Three electrons in a harmonic trap with a barrier, in one dimension

Three electrons (ħ = m = 1) move in the continuum on the whole line, in the potential v(x) = 0.125x² + 2 exp(−x²). They have the softened Coulomb repulsion w(r) = 1/√(r² + 1). E is the lowest doublet, and E′ the lowest quartet.

Bounds, including those on orbital energies and Onsager's cost, are rounded outwards (lower ones down, upper ones up). Gaps and the percentage recovered come from the printed numbers.

Cutting the line at ±8 with Neumann conditions can only lower E, and v ≥ 8.000 outside. With one, two or three electrons out there, their repulsion dropped and the rest bounded as below, the energy is at least 2.248 + 8.000 = 10.248, 0.960 + 2 × 8.000 = 16.960 or 3 × 8.000 = 24.000. So a lower bound for |x| < 8 holds on the whole line, up to 10.248.

Inside the cuts, orbitals 1 to 5 have energies of at least 0.960, 1.022, 1.803, 2.024, 2.613. Dropping w gives E ≥ 2 × 0.960 + 1.022 = 2.942.

Onsager: w is positive definite, so the three electrons with countercharges 1.1, 0.6 and 1.1 at −2.25, 0 and 2.25 have energy ≥ 0, self-terms included. In place of their repulsion, v gains 1.1w(|x + 2.25|) + 0.6w(|x|) + 1.1w(|x − 2.25|), at a cost of ½(3 + 1.1² + 0.6² + 1.1²)w(0) + 1.32w(2.25) + 1.21w(4.5) ≤ 3.689. The new levels inside the cuts give E ≥ 2 × 2.430 + 2.485 − 3.689 = 3.656, recovering 55% of w's effect (about 1.30).

A preliminary trial state gives E ≤ 4.25. Bazley's inequality w ≥ P[P(w + c)⁻¹P]⁻¹P − c holds for any projection P and shift c > 0. If P keeps the orbital products with energy under the cutoff 4.25 + 3c, all others stay at or above 4.25, and a finite matrix gives the bound. Projected singly, the pairs in the orbitals (1,1,2), even or odd under exchange, would trade means for harmonic means:
pair | number | ⟨w⟩ | 1/⟨1/(w + 0.2)⟩ − 0.2
(1,1) even | 1 | 0.533 | 0.432
(1,2) odd | 1.5 | 0.528 − 0.249 ≈ 0.279 | 0.266
(1,2) even | 0.5 | 0.528 + 0.249 ≈ 0.777 | 0.733
First order is about 2.942 + 0.533 + 1.5 × 0.279 + 0.5 × 0.777 ≈ 4.282. The cutoff 4.85 keeps 18 doublets and gives 4.230. The best trial state's main configurations in the first eight orbitals have these uncertified weights.
orbitals | energy | in that matrix's lowest state | in the best trial state
(1,1,2) | 2 × 0.960 + 1.022 = 2.942 | 0.9675 | 0.9638
(1,2,3) | 0.960 + 1.022 + 1.803 = 3.785 | 0.0184 | 0.0175
(1,1,4) | 2 × 0.960 + 2.024 = 3.944 | 0.0090 | 0.0094
(1,2,5) | 0.960 + 1.022 + 2.613 = 4.595 | 0.0024 | 0.0039
(1,3,4) | 0.960 + 1.803 + 2.024 = 4.787 | 0.0015 | 0.0019
(2,3,3) | 1.022 + 2 × 1.803 = 4.628 | 0.0011 | 0.0017
(2,4,4) | 1.022 + 2 × 2.024 = 5.070 | left out | 0.0007
all others | – | 0.0001 | 0.0011

Rayleigh–Ritz with walls at ±8 gives upper bounds, and gaps are relative to w's effect, 1.30.
c | cutoff | Neumann states | lower | upper | gap | time
0.2 | 4.85 | 18 | 4.230 | 4.246 | 1.2% | 40 ms
0.7 | 6.35 | 59 | 4.2396 | 4.2423 | 0.21% | 60 ms
1.5 | 8.75 | 202 | 4.24124 | 4.24165 | 0.032% | 90 ms
3 | 13.25 | 843 | 4.241503 | 4.241540 | 0.0028% | 0.55 s
So 4.241503 ≤ E ≤ 4.241540. The trial state has ⟨Σw⟩ ≈ 1.26 and largest natural occupations 1.985, 0.998, 0.011, 0.004.

The same method encloses the other state.
state | bound without w (inside the cuts) | main orbitals and weight | lower | upper | minus E
lowest quartet | 3.785 | (1,2,3), 97% | 4.8539281 | 4.8539333 | [0.6123881, 0.6124303]

Other repulsions give:
w | E | E′ − E
0.1/√(r² + 1) | [3.07690, 3.07691] | [0.81948, 0.81950]
0.25/√(r² + 1) | [3.27564, 3.27566] | [0.78409, 0.78412]
0.5/√(r² + 1) | [3.60269, 3.60278] | [0.72581, 0.72593]
1.5/√(r² + 1) | [4.85905, 4.85924] | [0.50419, 0.50444]